Flux 0 or π in the extended Hubbard model on the sawtooth chain

Spin-½ electrons move on an infinite one-dimensional lattice with sites A and B in each cell. Each cell's bonds, with the far end's cell offset in brackets, are of two types:
  α (base): A–A(1), with t = 1
  β (teeth): A–B, B–A(1), with t = 1.5
Coordination numbers are 4 for A, and 2 for B.

  H = Σ_bonds [−t T_ij + V n_i n_j] + Σ_sites U d_i,

with T_ij = Σ_σ (c†_iσ c_jσ + h.c.), n_i = n_i↑ + n_i↓ and d_i = n_i↑ n_i↓. Here V = 1 and U = 3. In a second model t has the opposite sign on B–A(1), in every cell. Which has the lower ground-state energy per site e, at n = 1/4, 1/2, 1, 5/4 and 3/2 electrons per site?

Bounds are rounded outwards (lower ones down, upper ones up). Gaps come from the printed numbers.

Only the product of signs around a ring matters. The mean diagonal element of the k-th power of the matrix −t_ij sums closed walks of k steps. For k = 2 to 5 it is 5.5, −6.75, 51.375 and −135 in the first model, and 5.5, 6.75, 51.375 and 135 in the second, so rings of three sites tell them apart.

Lower bounds come from Anderson's argument. In a symmetry-averaged state equivalent terms have equal means, so one cell of H − μ Σ n_i has the same mean as any cluster operator h with the same total coefficient for each type of term. That mean is at least the lowest level of h over all particle numbers. In the second model the symmetries may change signs of c, so within a type a hopping on a reversed bond counts with a minus sign. The coefficients are optimized on the sites A0 B0 A1 B1, and then on A0 B0 A1 B1 A2 B2 A3, there with T_ij and S_i·S_j allowed on further pairs (S_i the spin at i), in 3 s a point. Sites are named by position, so B1 is site B of cell 1. Upper bounds are from matrix-product states of bond dimension up to 56. The gap between the two is given relative to the energy that the upper bound gains over uncorrelated sites, filled at random so as to minimize just the on-site terms.

For the first model at n = 1, with sites numbered from 1 as listed, the coefficients on four sites, at μ = 5.08, round to
  h = −T_13 − 1.15 T_12 − 1.46 T_23 − 0.39 T_34 + 0.55 d_1 + 2.45 d_3 + 2.79 d_2 + 0.21 d_4 + n_1 n_3 + 0.04 n_1 n_2 + 1.1 n_2 n_3 + 0.86 n_3 n_4 − 1.36 n_1 − 3.72 n_3 − 4.5 n_2 − 0.58 n_4.
With 0, 1, 2, … electrons the lowest levels are about 0.00, −6.12, −10.72, −11.037, −11.039, −11.039, −10.71, −7.58, −2.32. The proved minimum gives e ≥ [−11.0395 + 5.08 × 2]/2 ≥ −0.440.

For the second, the coefficients on four sites, at μ = 2.97, round to
  h = −T_13 − 1.34 T_12 + 1.5 T_23 − 0.16 T_34 + 0.16 d_1 + 2.84 d_3 + 2.85 d_2 + 0.15 d_4 + n_1 n_3 − 0.21 n_1 n_2 + 0.99 n_2 n_3 + 1.22 n_3 n_4 + 0.3 n_1 − 3.27 n_3 − 1.8 n_2 − 1.17 n_4.
The levels are about 0.00, −4.22, −6.52, −6.562, −6.570, −6.574, −5.95, −0.86, 6.12. The proved minimum gives e ≥ [−6.5741 + 2.97 × 2]/2 ≥ −0.318. A separate certificate, not shown, has less rounded coefficients, and its own minimum over all particle numbers gives −0.316.

The table's other lower bounds, including all those on 7 sites, come from separate certificates that are not shown. Unless stated otherwise, what follows uses the better lower bound in each row.
n | model | lower bound, 4 sites | lower bound, 7 sites | upper bound | uncorrelated sites | gap
1/4 | first | −1.041 | −0.955 | −0.900 | 0.094 | 5.5%
1/4 | second | −0.541 | −0.535 | −0.531 | 0.094 | 0.64%
1/2 | first | −1.681 | −1.355 | −1.280 | 0.375 | 4.5%
1/2 | second | −0.840 | −0.790 | −0.777 | 0.375 | 1.1%
1 | first | −0.440 | −0.346 | −0.341 | 1.500 | 0.27%
1 | second | −0.316 | −0.181 | −0.130 | 1.500 | 3.1%
5/4 | first | 1.178 | 1.316 | 1.341 | 3.094 | 1.4%
5/4 | second | 0.772 | 0.926 | 1.013 | 3.094 | 4.2%
3/2 | first | 3.112 | 3.325 | 3.350 | 4.875 | 1.6%
3/2 | second | 2.387 | 2.788 | 2.887 | 4.875 | 5.0%

The second energy minus the first lies, at
  n = 1/4: between −0.535 + 0.900 = 0.365 and −0.531 + 0.955 = 0.424, so the first model is lower.
  n = 1/2: between −0.790 + 1.280 = 0.49 and −0.777 + 1.355 = 0.578, so the first model is lower.
  n = 1: between −0.181 + 0.341 = 0.16 and −0.130 + 0.346 = 0.216, so the first model is lower.
  n = 5/4: between 0.926 − 1.341 = −0.415 and 1.013 − 1.316 = −0.303, so the second model is lower.
  n = 3/2: between 2.788 − 3.350 = −0.562 and 2.887 − 3.325 = −0.438, so the second model is lower.
The 4-site bounds already decide n = 1/4, 1/2, 1, 5/4 and 3/2. By continuity the two energies cross between n = 1 and 5/4.